Half molecule, half atom: a lower bound for (d, p, π⁻)

With rounded mass ratios and Coulomb forces alone, (d, p, π⁻) has masses 13.4, 6.7 and 1 and charges 1, 1 and −1. In the 3D continuum (ħ = 1),
H = 5p₁²/134 + 5p₂²/67 + p₃²/2 + 1/r₁₂ − 1/r₁₃ − 1/r₂₃.
E is the bottom of the spectrum at zero total momentum.

Final and intermediate bounds are rounded outwards (lower ones down, upper ones up), with their coefficients and those of P rounded in the safe direction. Gaps come from the printed bounds.

1. The split. H is the sum of a molecule with 1 and 2 fixed and an atom with 3 fixed, so E is at least the sum of their lowest energies:
H′ = p₃²/2 + 0.92(1.05/r₁₂ − 1/r₁₃ − 1/r₂₃),
H″ = 5p₁²/134 + 5p₂²/67 + 0.034/r₁₂ − 0.08/r₁₃ − 0.08/r₂₃.
By scaling, H′ is at least 0.92² times the least value of ε + 1.05/R, where ε is the lowest level of h = −∇²/2 − 1/r₁ − 1/r₂ with centres R apart.

2. The molecule at a few distances. Put ξ = (r₁ + r₂)/R, η = (r₂ − r₁)/R, x = η² and ψ = (ξ + c)^σ·e^(−pξ)P(x), with σ = 2R/(2p) − 1. Then hψ/ψ + 2p²/R² = (GP/P − f)/(2r₁r₂), where y = 1/(ξ + c),
f = σ[2pc + σ + 1 − 2(p(c² − 1) + cσ)y + (σ − 1)(c² − 1)y²] and GP = (1 − x)(p²P − 2P′ − 4xP″) + 4xP′.
By Barta's inequality, P > 0 and GP ≥ P·max f prove that h is at least −2p²/R². P comes from the power series, and a polynomial is nonnegative on [0, 1] if its coefficients' running sums are.
R = 1.1, p = 0.928: σ = 2.2/1.856 − 1 ≈ 0.18534, and c = 0.92 gives f ≤ 0.5362 − 0.0103y + 0.0232y² ≤ 0.5372 for 0 < y ≤ 1/1.92. P = 1 + 0.16x has GP − 0.5372P = 0.003984 + 0.15065344x − 0.13778944x² ≥ 0. So R²ε ≥ −1.722368.
R = 1.7, p = 1.31: σ = 3.4/2.62 − 1 ≈ 0.29771, and c = 0.9 gives f ≤ 1.089 − 0.011y + 0.040y² ≤ 1.095 for 0 < y ≤ 1/1.9. P = 1 + 0.3105x + 0.0283x² has GP − 1.095P = 0.0001 + 0.00015155x + 0.05072808x² − 0.04856563x³ ≥ 0. So R²ε ≥ −3.4322.
R = 2.9, p = 1.99: σ = 5.8/3.98 − 1 ≈ 0.45729, and c = 0.9 gives f ≤ 2.305 − 0.030y + 0.048y² ≤ 2.305 for 0 < y ≤ 1/1.9. P = 1 + 0.82x + 0.19x² has GP − 2.305P = 0.0151 + 0.037082x + 0.867187x² − 0.752419x³ ≥ 0. So R²ε ≥ −7.9202.
R = 4.8, p = 2.93: σ = 9.6/5.86 − 1 ≈ 0.63823, and c = 0.9 gives f ≤ 4.412 − 0.022y + 0.044y² ≤ 4.413 for 0 < y ≤ 1/1.9. P = 1 + 2.08x + 1.04x² + 0.24x³ has GP − 4.413P = 0.0119 + 0.092652x + 0.082184x² + 2.15296x³ − 2.060376x⁴ ≥ 0. So R²ε ≥ −17.1698.
R = 9.4, p = 5.2: σ = 18.8/10.4 − 1 ≈ 0.80769, and c = 0.926 gives f ≤ 9.239 − 0.010y + 0.023y² ≤ 9.241 for 0 < y ≤ 1/1.926. P = 1 + 8.89x + 15.3x² + 11.2x³ + 4.62x⁴ + 1.24x⁵ has GP − 9.241P = 0.019 + 0.93311x + 1.9391x² − 2.6832x³ + 0.42338x⁴ + 33.54596x⁵ − 33.5296x⁶ ≥ 0. So R²ε ≥ −54.08.

3. Between them. R²ε is concave, since in units of R the operator R²h is linear in R. So it lies above its chords, and for U = ε + 1.05/R:
R ≤ 0.75: the united atom gives R²ε ≥ −2R², and U ≥ −0.6.
0.75 to 1.1: R²ε ≥ 0.155 − 1.707R, so U ≥ 0.155/R² − 0.657/R ≥ −0.601, with the minimum at R = 0.75.
1.1 to 1.7: R²ε ≥ 1.412 − 2.850R, so U ≥ 1.412/R² − 1.8/R ≥ −0.574, with the minimum at R ≈ 1.57.
1.7 to 2.9: R²ε ≥ 2.925 − 3.74R, so U ≥ 2.925/R² − 2.69/R ≥ −0.619, with the minimum at R ≈ 2.17.
2.9 to 4.8: R²ε ≥ 6.199 − 4.869R, so U ≥ 6.199/R² − 3.819/R ≥ −0.589, with the minimum at R ≈ 3.25.
4.8 to 9.4: R²ε ≥ 21.345 − 8.024R, so U ≥ 21.345/R² − 6.974/R ≥ −0.570, with the minimum at R ≈ 6.12.
R ≥ 9.4: ε rises with R (Lieb and Simon), so U ≥ −54.08/9.4² ≥ −0.613.
So H′ ≥ −0.92²·0.619 ≥ −0.5240.

4. The atom. Without 0.034/r₁₂ the ground state is exp(−1.072r₁₃ − 0.536r₂₃), at −0.04288 − 0.02144 = −0.06432, and the next level is 0.01608 higher. The bare ground state has ⟨r₁₂⟩ = 3/2.144 + 3/1.072 − (3·1.072² + 7·1.072·0.536 + 3·0.536²)/(2·1.608³) ≤ 3.196, so by Cauchy–Schwarz 0.034/r₁₂ is at least 0.034/3.196 times its projector. That lifts this one state and leaves the next level where it is.
H″ ≥ −0.06432 + min(0.034/3.196, 0.01608) ≥ −0.0537. Together, E ≥ −0.5240 − 0.0537 = −0.5777.

5. Bazley's bound on the whole of H. With p₃² dropped, the bare state exp(−13.4r₁₃ − 6.7r₂₃) has ⟨r₁₂⟩ ≤ 0.2557, and the same projection gives E ≥ −10.05 + min(1/0.2557, 2.5125) = −7.5375.

6. A trial state. Any state's mean energy bounds E from above. Put r₁₂ = x + y, r₁₃ = x + z, r₂₃ = y + z, with volume r₁₂r₁₃r₂₃ dx dy dz. For the weight exp(−αx − βy − γz), let Π = αβγ. In units of 1/Π³, the overlap (the integral of 1) is 2(α + β + γ)(αβ + αγ + βγ) − 4Π, and the integral of 1/r₁₂ is 2α²β² + (α + β + γ)Π. By parts, ψ = e^(−F) has ⟨p²⟩ = ⟨∇²F⟩/2. Take ψ = exp(−r₁₂/2 − 11r₁₃/2).
ψ² has (α, β, γ) = (12, 1, 11), Π = 132 and overlap 2·24·155 − 4·132 = 6912. 1/r₁₂ gives 2·12² + 3168 = 3456, 1/r₁₃ gives 2·132² + 3168 = 38016 and 1/r₂₃ gives 2·11² + 3168 = 3410.
Then p₁² gives (1/2)·3456 + (11/2)·38016 = 210816, p₂² gives (1/2)·3456 = 1728 and p₃² gives (11/2)·38016 = 209088. The kinetic energy is (5/134)·210816 + (5/67)·1728 + (1/2)·209088 = 7540128/67 and the net attraction is −3456 + 38016 + 3410 = 37970.
Multiplying the exponents by λ gives ⟨H⟩ ≤ 16.282λ² − 5.4933λ. At λ ≈ 0.1687, E ≤ −5.4933²/(4·16.282) ≤ −0.4633. That fails to prove binding: an atom with the other particle far away does better, E ≤ −67/144 ≤ −0.4652.

Result: −0.5777 ≤ E ≤ −0.4652. Relative to the separate atom's binding, 0.4652, the gaps are 24.2% (molecule plus atom) and 1520% (Bazley).